The ground-state spin of Fe₅Ni as a sulfide-bridged prismane

Site 1 is Fe³⁺ (s = 5/2); sites 2, 3, 5, 6 are Fe²⁺ (s = 2); site 4 is Ni²⁺ (s = 1). H = Σ J Sᵢ·Sⱼ over 12 bonds (model values, cm⁻¹):
J = 200 on 1–3, 1–5
J = 150 on 1–2, 1–6, 2–4, 2–6, 3–5, 4–6
J = 100 on 3–4, 4–5
J = 50 on 2–3, 5–6
Without diagonalizing, which total spin from 1/2 to 23/2 has the least energy E(S)? M is the total Sᶻ.

Bounds are rounded outwards (lower ones down, upper ones up). Differences and the percentage come from the printed bounds.

Lieb–Mattis fails on the loop 1–2–3–1, with its 3 antiferromagnetic bonds. A best collinear state turns 2, 3, 5, 6 down and frustrates 2–3, 2–6, 3–5, 5–6, for an energy −6100 + 2×1600 = −2900 and |M| = 9/2.

S(A) sums the spins on the sites A, and a ⊗ b → c gives the sizes of two spins and of their sum. In a coupled state Sᵢ acts as gᵢS(A) (projection theorem), with g = 1 at first. Joining A to B adds the energy K times the product S(A)·S(B), where K = Σ J gᵢgⱼ over the bonds between them:
  Align S(1,4) to 7/2: g = 2/7 for s = 1 and 5/7 for s = 5/2.
  Align S(2,5) to 4: g = 1/2.
  Align S(3,6) to 4: g = 1/2.
  S(2,5) with S(3,6), 4 ⊗ 4 → 5: product (30 − 20 − 20)/2 = −5, K = 2×50×(1/2)×(1/2) + 2×150×(1/2)×(1/2) = 100, energy −500; g scales by 1/2 and 1/2.
  S(1,4) with S(2,3,5,6), 7/2 ⊗ 5 → 3/2: product (3.75 − 15.75 − 30)/2 = −21, K = 2×150×(1/4)×(5/7) + 2×200×(1/4)×(5/7) + 2×150×(1/4)×(2/7) + 2×100×(1/4)×(2/7) = 1125/7, energy −3375.
So min E ≤ −500 − 3375 = −3875, with S = 3/2. A matrix-product state certifies E(3/2) ≤ −3915.5. Any sector with a lower bound above that is out.

Split H − 510M into solvable pieces, whose minima add up to a lower bound. M′ is a piece's own M:
  20 S₁·S(2,3,5,6) is least at 5/2 ⊗ 8 → 11/2: 20×(−22.5) = −450
  25 S(1,2,3)² − 120M′ is least at spin 3/2: 25×3.75 − 120×(3/2) = −86.25; likewise S(1,5,6)²
  20 S(1,2,6)² − 60M′ is least at spin 1/2: 20×0.75 − 60×(1/2) = −15
  45 S(1,3,5)² − 210M′ is least at spin 3/2: 45×3.75 − 210×(3/2) = −146.25
  55 S(2,4,6)² − 330M′ is least at spin 2: 55×6 − 330×2 = −330
  30 S(3,4,5)² − 180M′ is least at spin 2: 30×6 − 180×2 = −180
  40 S(1,4)·S(2,3,5,6) is least at 7/2 ⊗ 8 → 9/2: 40×(−31.5) = −1260
Bonds in several pieces get their full J: 50 + 2×40 + 20 = 150 on 1–2; 90 + 50 + 40 + 20 = 200 on 1–3; 110 + 40 = 150 on 2–4, 2–6; 60 + 40 = 100 on 3–4; 90 + 60 = 150 on 3–5 (and bonds equivalent by symmetry). The pieces' fields total 210 + 2×120 + 60 = 510 on 1; 330 + 120 + 60 = 510 on 2, 6; 210 + 180 + 120 = 510 on 3, 5; 330 + 180 = 510 on 4. Subtract the squares' s(s+1) terms, 3576.25. The sum is −450 − 2×86.25 − 15 − 146.25 − 330 − 180 − 1260 − 3576.25 = −6130, so at M = S, E(S) ≥ −6130 + 510S. That reaches −3915.5 at S ≈ 4.34, and excludes S ≥ 9/2.

A moment bound minimizes ⟨H⟩ requiring only ⟨O†O⟩ ≥ 0 for spin polynomials O of a given degree (at degree 3, scalars and vectors on connected sites), and that S² acts as S(S+1) in the moments used. Optimality adds two facts about a sector's lowest state: ⟨[H, Sᵢ·Sⱼ×Sₖ]⟩ = 0, and ⟨[O, [H, O]]⟩ ≥ 0 for O = Σ c Sᵢ·Sⱼ. Certified bounds on E(S) (costs are for S = 3/2), with a dash where one wasn't run:
S | multiplets | degree 1 (9 moments, <0.1 s) ≥ | degree 2 (75, <0.1 s) ≥ | + optimality (75, 0.3 s) ≥ | + degree 3 (399, 5 s) ≥ | trial ≤
1/2 | 93 | −4674.5 | −3884.3 | −3883.7 | −3872.3 | −3865.0
3/2 | 168 | −4799.1 | −3935.5 | −3935.0 | −3916.0 | −3915.5
5/2 | 211 | −4810.8 | −3884.9 | −3884.4 | −3866.7 | −3866.5
7/2 | 218 | −4719.0 | −3732.2 | – | – | –
At S = 1/2 the degree 3 minimization didn't converge, so that bound holds but may be needlessly low.
The spins not listed are already excluded.

Degree 1 removes none; degree 2 removes S = 1/2, 5/2 and 7/2. E(3/2) is enclosed to 0.5 cm⁻¹ (0.013% of 3915.5). So the ground state has S = 3/2, and not the collinear 9/2. The lowest level of another spin lies between −3872.3 + 3915.5 = 43.2 and −3866.5 + 3916 = 49.5 cm⁻¹ higher.

Uncertified mean ⟨Sᶻᵢ⟩ at M = S = 3/2 in the last relaxation (trial state in brackets): −1.50 (−1.50) on {1}, 0.82 (0.82) on {2,6}, 0.98 (0.98) on {3,5}, −0.60 (−0.60) on {4}.